Lower bounds from smaller clusters, for charges (−2, +3, +2, −3) of masses (1.5, 1, 1, 1) in a plane

Four point charges move in a continuous plane, with H = Σ pᵢ²/2mᵢ + Σᵢ<ⱼ qᵢqⱼ/rᵢⱼ and ħ = 1. Particles 1 to 4 have charges −2, +3, +2, −3 and masses 1.5, 1, 1, 1. E is the bottom of the spectrum, at zero total momentum. Labels such as 12 name groups of particles. Bound E by splitting H.

Bounds are rounded outwards (lower ones down, upper ones up), with each ν in the sums over pairs rounded down. Gaps, and percentages of them, come from the printed numbers.

If H is split into pieces, E is at least the sum of their ground energies. An attraction −g/r with kinetic energy νk²/2, where the momentum k is conjugate to the separation, has the ground energy −2g²/ν. An isolated pair has ν = 1/mᵢ + 1/mⱼ:
attracting pairs | g | ν | energy alone
12 | 6 | 5/3 | −43.2
13 | 4 | 5/3 | −19.2
24 | 9 | 2 | −81
34 | 6 | 2 | −36

Drop the repulsions (14, 23) and divide each particle's kinetic energy equally among its attractions. Rounded down, the pairs get ν₁₂ = ν₁₃ = 5/6; ν₂₄ = ν₃₄ = 1, so E ≥ −2[36/(5/6) + 16/(5/6) + 81/1 + 36/1] = −358.80. Better, particle 1 gives 0.69 to 12 and 0.31 to 13; 2 gives 0.42 to 12 and 0.58 to 24; 3 gives 0.38 to 13 and 0.62 to 34; 4 gives 0.74 to 24 and 0.26 to 34. Then ν₁₂ = ν₃₄ = 0.88; ν₁₃ = 0.5866; ν₂₄ = 1.32, and E ≥ −2[2 × 36/0.88 + 16/0.5866 + 81/1.32] ≥ −340.92.

At zero total momentum p₁ can be eliminated, and any combination Σcₙpₙ with cⱼ − cᵢ = 1 (and c₁ = 0) is conjugate to the separation of i and j. A semidefinite program picks
k₁₂ = p₂ + 0.46p₃ + 0.66p₄, ν₁₂ = 1.234
k₁₃ = 0.36p₂ + p₃ + 0.48p₄, ν₁₃ = 0.934
k₂₄ = −0.4p₂ + 0.18p₃ + 0.6p₄, ν₂₄ = 1.715
k₃₄ = 0.16p₂ − 0.54p₃ + 0.46p₄, ν₃₄ = 1.374
To three decimals, Σνk² is 1.665p₂² + 1.651p₃² + 1.661p₄² + 1.323p₂·p₃ + 1.331p₂·p₄ + 1.334p₃·p₄, and twice the kinetic energy is 1.667p₂² + 1.667p₃² + 1.667p₄² + 1.333p₂·p₃ + 1.333p₂·p₄ + 1.333p₃·p₄. Unrounded, the latter minus the former is positive semidefinite. So E ≥ −2[36/1.234 + 16/0.934 + 81/1.715 + 36/1.374] ≥ −239.48.

A triple can also keep part of a repulsion. Each takes a positive part of the kinetic form, which fixes its three ν (rounded here, with their shares of the isolated values; the rest of each is spent in triples that lack that pair). Its energy is at least inf (hφ)/φ for its Hamiltonian h and any φ > 0 (Barta). Here log φ is a polynomial of 255 terms in compactified distances, and Bernstein expansions verify the infimum. With optimized shares:
123: potential −1.08/r₁₂ − 2.4/r₁₃ + 1.38/r₂₃, with ν₁₂ = 0.3326 (20%), ν₁₃ = 0.8176 (49%), ν₂₃ = 0.1744 (8.7%). Its pair 13 alone would have −14.09, and the triple is above −14.554.
124: potential −4.92/r₁₂ − 5.13/r₂₄ + 5.1/r₁₄, with ν₁₂ = 1.236 (74%), ν₂₄ = 1.138 (57%), ν₁₄ = 0.382 (23%). Its pair 24 alone would have −46.25, and the triple is above −50.826.
134: potential −1.6/r₁₃ − 0.96/r₃₄ + 0.9/r₁₄, with ν₁₃ = 0.5847 (35%), ν₃₄ = 0.3768 (19%), ν₁₄ = 0.0631 (3.8%). Its pair 13 alone would have −8.757, and the triple is above −11.120, by a smaller φ of 71 terms.
234: potential −3.87/r₂₄ − 5.04/r₃₄ + 4.62/r₂₃, with ν₂₄ = 0.8489 (42%), ν₃₄ = 1.4157 (71%), ν₂₃ = 0.4175 (21%). Its pair 34 alone would have −35.89, and the triple is above −42.512, by a smaller φ of 107 terms.
So E ≥ −14.554 − 50.826 − 11.120 − 42.512 ≥ −119.02.

From above, 200 correlated Gaussians give E ≤ −104.57, in ball arithmetic. Relative to that energy:
pieces | E ≥ | gap | seconds
pairs, equal shares | −358.80 | 243% | –
pairs, tuned shares | −340.92 | 226% | –
pairs, mixed momenta | −239.48 | 129% | 0.03
triples | −119.02 | 14% | 330
Thus −119.02 ≤ E ≤ −104.57, from the row for triples. Triples close 89% of the gap that pairs leave.

The rest is uncertified. The triples' own trial energies add up to −115.85, so up to about 22% of their gap comes from bounding them, and the rest from the splitting. With the repulsions dropped, the best triples would give about −230. In the Gaussian state the repulsion is 34.7 (14) and 32.9 (23), or 50% of the pairs' gap of 134.91. Each triple's mean in that state exceeds its bound. The last column is the loss, relative to |E|, of the best splitting without that triple and its copies.
triple | mean | excess, over all copies | loss without it
123 | −12.073 | 2.481 | 1.6%
124 | −46.911 | 3.915 | 28%
134 | −8.526 | 2.594 | 0.75%
234 | −37.068 | 5.444 | 22%

The relaxations' optimal ⟨1/r⟩, beside the Gaussian state's:
pairs | coupling | pairs' optimum | triples' optimum | Gaussians
12 | −6 | 19.4 | 11 | 8.70
13 | −4 | 17.1 | 10 | 8.74
14 | +6 | dropped | 5.4 | 5.78
23 | +6 | dropped | 5.1 | 5.48
24 | −9 | 21.0 | 15 | 16.0
34 | −6 | 17.5 | 9.5 | 7.57